Twelve impenetrable particles of unequal masses

Point particles of masses 1, 1, 1, 2, 2, 3, 2, 1, 3, 2, 2 and 3 keep that order in a hard box of length 1. H = −Σ(1/mᵢ)∂ᵢ², and ψ vanishes at every contact, so this is a billiard in a 12-simplex. Bound its ground energy E, in units of π².

Bounds are rounded outwards (lower ones down, upper ones up). Percentages come from the printed bounds.

Equal masses m are free fermions with E = 650/m, and adding mass lowers E, so 650/3 ≤ E ≤ 650.

Let s₀, …, s₁₂ be the gaps. Their product φ is positive, and its local energy Hφ/φ, whose minimum is a lower bound (Barta), is 2/(s₀s₁) + 2/(s₁s₂) + 2/(s₂s₃) + 1/(s₃s₄) + 1/(s₄s₅) + 2/(3s₅s₆) + 1/(s₆s₇) + 2/(s₇s₈) + 2/(3s₈s₉) + 1/(s₉s₁₀) + 1/(s₁₀s₁₁) + 2/(3s₁₁s₁₂). Apply AM–GM with the weights (8, 5, 7, 4, 5, 4, 4, 7, 3, 5, 4, 5)/61. The resulting monomial is least at s = (8, 13, 12, 11, 9, 9, 8, 11, 10, 8, 9, 9, 5)/122, so π²E ≥ 8×61³/(5¹⁰·7¹⁴·8⁴⁴·9³⁹·10²⁰·11²²·12¹⁶·13¹³·15⁵)^(1/61), or E ≥ 236.8.

Dropping the kinetic energy of every (k + 1)-th particle turns it into a wall that may stand anywhere. A block between walls costs e/length², and by Hölder the blocks together cost at least (Σ∛e)³. Unequal blocks are triangles and tetrahedra, certified by finite elements. Their e and all cube roots are rounded down.

k | frozen particles | blocks' masses and e | cost
1 | 1, 3, 5, 7, 9, 11 | (1) 1; (2) 1/2; (3) 1/3; (1) 1; (2) 1/2; (3) 1/3 | (1 + 0.793 + 0.693 + 1 + 0.793 + 0.693)³ ≥ 122.9
1 | 2, 4, 6, 8, 10, 12 | (1) 1; (1) 1; (2) 1/2; (2) 1/2; (3) 1/3; (2) 1/2 | (1 + 1 + 0.793 + 0.793 + 0.693 + 0.793)³ ≥ 130.4
2 | 1, 4, 7, 10 | (1, 1) 5; (2, 3) 2.062; (1, 3) 3.111; (2, 3) 2.062 | (1.709 + 1.272 + 1.459 + 1.272)³ ≥ 186.3
2 | 2, 5, 8, 11 | (1) 1; (1, 2) 3.643; (3, 2) 2.062; (3, 2) 2.062; (3) 1/3 | (1 + 1.538 + 1.272 + 1.272 + 0.693)³ ≥ 192.5
2 | 3, 6, 9, 12 | (1, 1) 5; (2, 2) 5/2; (2, 1) 3.643; (2, 2) 5/2 | (1.709 + 1.357 + 1.538 + 1.357)³ ≥ 211.8
3 | 1, 5, 9 | (1, 1, 2) 11.25; (3, 2, 1) 8.116; (2, 2, 3) 6.125 | (2.240 + 2.009 + 1.829)³ ≥ 224.5
3 | 2, 6, 10 | (1) 1; (1, 2, 2) 9.163; (2, 1, 3) 7.924; (2, 3) 2.062 | (1 + 2.092 + 1.993 + 1.272)³ ≥ 256.8
3 | 3, 7, 11 | (1, 1) 5; (2, 2, 3) 6.125; (1, 3, 2) 8.346; (3) 1/3 | (1.709 + 1.829 + 2.028 + 0.693)³ ≥ 245.1
3 | 4, 8, 12 | (1, 1, 1) 14; (2, 3, 2) 6.265; (3, 2, 2) 6.125 | (2.410 + 1.843 + 1.829)³ ≥ 224.9

Each particle moves in k of its k + 1 rows, so E ≥ 122.9 + 130.4 ≥ 253.3, E ≥ (186.3 + 192.5 + 211.8)/2 ≥ 295.3 and E ≥ (224.5 + 256.8 + 245.1 + 224.9)/3 ≥ 317.1. From above, try Πsᵃ, with a power a for each gap.

gap | adjacent Σ1/m | a | Σ(1/m)/(2a − 1) | mean s
s₀ | 1 | 5/4 | 2/3 | 3.5/48.5 = 0.072
s₁ | 1 + 1 = 2 | 7/4 | 4/5 | 4.5/48.5 = 0.093
s₂ | 1 + 1 = 2 | 7/4 | 4/5 | 4.5/48.5 = 0.093
s₃ | 1 + 1/2 = 3/2 | 3/2 | 3/4 | 4/48.5 = 0.082
s₄ | 1/2 + 1/2 = 1 | 5/4 | 2/3 | 3.5/48.5 = 0.072
s₅ | 1/2 + 1/3 = 5/6 | 5/4 | 5/9 | 3.5/48.5 = 0.072
s₆ | 1/3 + 1/2 = 5/6 | 5/4 | 5/9 | 3.5/48.5 = 0.072
s₇ | 1/2 + 1 = 3/2 | 3/2 | 3/4 | 4/48.5 = 0.082
s₈ | 1 + 1/3 = 4/3 | 3/2 | 2/3 | 4/48.5 = 0.082
s₉ | 1/3 + 1/2 = 5/6 | 5/4 | 5/9 | 3.5/48.5 = 0.072
s₁₀ | 1/2 + 1/2 = 1 | 5/4 | 2/3 | 3.5/48.5 = 0.072
s₁₁ | 1/2 + 1/3 = 5/6 | 5/4 | 5/9 | 3.5/48.5 = 0.072
s₁₂ | 1/3 | 1 | 1/3 | 3/48.5 = 0.062

With Σ(2a + 1) = 48.5 and the fourth column's sum, Dirichlet's integral gives π²E ≤ 47.5×46.5×(749/90)/4. A polynomial factor improves on it:

degree | terms | E ≤ | excess over 317.1 | time
0 | 1 | 465.7 | 47% | 10 ms
1 | 13 | 462.1 | 46% | 10 ms
2 | 91 | 426.1 | 34% | 30 ms
3 | 455 | 417.2 | 32% | 0.6 s

So 317.1 ≤ E ≤ 417.2, where the lower bound is that of k = 3. The last trial state has the mean gaps (0.074, 0.095, 0.095, 0.086, 0.075, 0.071, 0.070, 0.085, 0.082, 0.070, 0.074, 0.070, 0.053).